Sturmian bounds for BeHe₄H₂¹³⁺ as a piece of the triangular lattice

Nuclei 1–7, of charges 1, 2, 2, 4, 2, 2, 1, are fixed in the xy plane at (0,1), (2,1), (3,0), (4,1), (5,0), (6,1) and (8,1), with x in units of 0.3 and y in units of 0.3√3. An electron in ℝ³, at distances r₁, …, r₇ from them, has H = −½Δ − 1/r₁ − 2/r₂ − 2/r₃ − 4/r₄ − 2/r₅ − 2/r₆ − 1/r₇ in atomic units. We enclose its ground energy E.

Bounds are rounded outwards (lower ones down, upper ones up), and the ratios Mv/v up for E's lower bound and down for its upper one. Gaps and percentages of −E come from the printed bounds.

The point group C₂v makes the sites within {1,7}, {2,6} and {3,5} equivalent. The table gives the distances Rᵢⱼ, the potential of the other charges Zⱼ, and ⟨H⟩ (rounded up) in each nucleus's own 1s orbital. Distances, overlaps and matrices are shown rounded, but used unrounded.
site | to 1 | to 2 | to 3 | to 4 | to 5 | to 6 | to 7 | Σ Zⱼ/Rᵢⱼ | 1s energy
1 | 0 | 0.6 | 1.04 | 1.2 | 1.59 | 1.8 | 2.4 | 11.4 | −8.88
2 | 0.6 | 0 | 0.6 | 0.6 | 1.04 | 1.2 | 1.8 | 15.8 | −15.3
3 | 1.04 | 0.6 | 0 | 0.6 | 0.6 | 1.04 | 1.59 | 16.9 | −16.0
4 | 1.2 | 0.6 | 0.6 | 0 | 0.6 | 0.6 | 1.2 | 15.0 | −22.6
Site 4 gives E ≤ −22.6, and merging all 14 units of charge gives E ≥ −98.

In the inner product of −½Δ + k²/2, k/rᵢ = Σₙ Pᵢₙ/n, where Pᵢₙ projects on the n² Sturmians of shell n about site i (hydrogen orbitals, all with exponent k). So H ≥ −k²/2 exactly when K = Σ ZᵢPᵢₙ/n is at most k (Birman–Schwinger). Past shell N, replacing 1/n by 1/(N+1) raises K and gives a lower bound on E, while replacing it by 0 gives an upper bound. As Σₙ Pᵢₙ = 1, either leaves a finite matrix.

For N = 1, K ≤ 7 + ½Σ ZᵢPᵢ₁, and that sum's nonzero eigenvalues are those of Mᵢⱼ = S(Rᵢⱼ)Zⱼ, with the overlap S(R) = (1+kR)e^(−kR). For a positive v, the top one lies between the least and greatest (Mv)ᵢ/vᵢ (Collatz–Wielandt). At k = 9.1, S(0.6) = 0.027, S(1.04) = 0.00082 and the rest are under 0.0005. Here are M, with its columns summed over equivalent sites, and a v:
M | 1,7 | 2,6 | 3,5 | 4 | v | Mv/v
1 | 1.000 | 0.055 | 0.002 | 0.001 | 1 | 1.059
2 | 0.027 | 2.000 | 0.057 | 0.110 | 1 | 2.305
3 | 0.001 | 0.057 | 2.055 | 0.110 | 1 | 2.333
4 | <0.001 | 0.110 | 0.110 | 4 | 2 | 4.111
So K ≤ 7 + 4.111/2 ≤ 9.1, and E ≥ −41.405.
For the upper bound, K ≥ Σ ZᵢPᵢ₁. At k = 4.7, S(0.6) = 0.228, S(1.04) = 0.045, S(1.2) = 0.024, S(1.59) = 0.0049, S(1.8) = 0.0020 and the rest are under 0.0005. Here are M, with its columns summed over equivalent sites, and a v:
M | 1,7 | 2,6 | 3,5 | 4 | v | Mv/v
1 | 1.000 | 0.459 | 0.099 | 0.094 | 0 | –
2 | 0.230 | 2.047 | 0.544 | 0.911 | 2 | 4.868
3 | 0.049 | 0.544 | 2.455 | 0.911 | 2 | 5.276
4 | 0.047 | 0.911 | 0.911 | 4 | 5 | 4.728
So K reaches 4.728 ≥ 4.7, and E ≤ −11.045.

More shells, with k tuned, give these bounds in interval arithmetic. Only functions invariant under C₂v are needed, as the ground state is positive.
N | functions | tail 14/(N+1) | lower | upper | gap/(−E) | time
1 | 4 | 7 | −40.6 | −11.4 | 125% | 20 ms
2 | 15 | 14/3 | −28.1 | −16.4 | 50% | 10 ms
3 | 37 | 7/2 | −24.9 | −20.0 | 21% | 20 ms
4 | 73 | 14/5 | −24.0 | −21.6 | 10% | 20 ms
6 | 202 | 2 | −23.51 | −22.86 | 2.8% | 60 ms
8 | 430 | 14/9 | −23.40 | −23.15 | 1.1% | 0.1 s
12 | 1295 | 14/13 | −23.337 | −23.259 | 0.34% | 1.6 s
14 | 1988 | 14/15 | −23.328 | −23.275 | 0.23% | 3.5 s
From N = 8 to 14 the gap falls like N^−2.8. The upper bound passes site 4's −22.6 by N = 6. An uncertified Ritz calculation in 391 Gaussians gives −23.307.

A cut only misprices the weight beyond it. Here, uncertified, are the N = 14 trial state's weights ⟨Pᵢₙ⟩ in percent, the Gaussians' ⟨1/rᵢ⟩ = −∂E/∂Zᵢ, and the same derivative of the N = 2 lower bound.
site | n=1 | 2 | 3 | 4 | 5 | 6 | 7 | n>7 | ⟨1/rᵢ⟩ | at N=2
1 | <0.1 | 0.6 | 4.1 | 14.4 | 26.4 | 24.7 | 12.1 | 17.7 | 0.841 | 2.21
2 | 5.4 | 20.8 | 36.9 | 23.7 | 6.4 | 2.3 | 1.1 | 3.4 | 1.68 | 2.40
3 | 9.1 | 27.9 | 37.1 | 15.9 | 3.7 | 1.9 | 1.1 | 3.3 | 1.90 | 2.45
4 | 71.3 | 23.3 | 4.6 | 0.4 | 0.2 | <0.1 | 0.1 | 0.1 | 3.96 | 6.46
So ⟨−½Δ⟩ ≈ −23.31 + 2×0.841 + 4×1.68 + 4×1.90 + 4×3.96 ≈ 8.5. Cutting only some sites from 8 shells to 2 drops the lower bound from −23.40 to −24.93 for {1,7} (6.6% of −E), −24.38 for {2,6} (4.2%), −24.21 for {3,5} (3.5%) and −23.42 for {4} (0.086%).

Changing the charge of {1,7}, at N = 8:
charge | E
0.25 | [−22.11, −21.95]
0.5 | [−22.54, −22.34]
0.75 | [−22.97, −22.74]
1 | [−23.40, −23.15]
1.25 | [−23.83, −23.55]
1.5 | [−24.26, −23.95]
E is concave in it, with slope −2⟨1/r₁⟩. So the chords from 1 to 0.25 and 1.5 prove 0.69 ≤ ⟨1/r₁⟩ ≤ 1.11.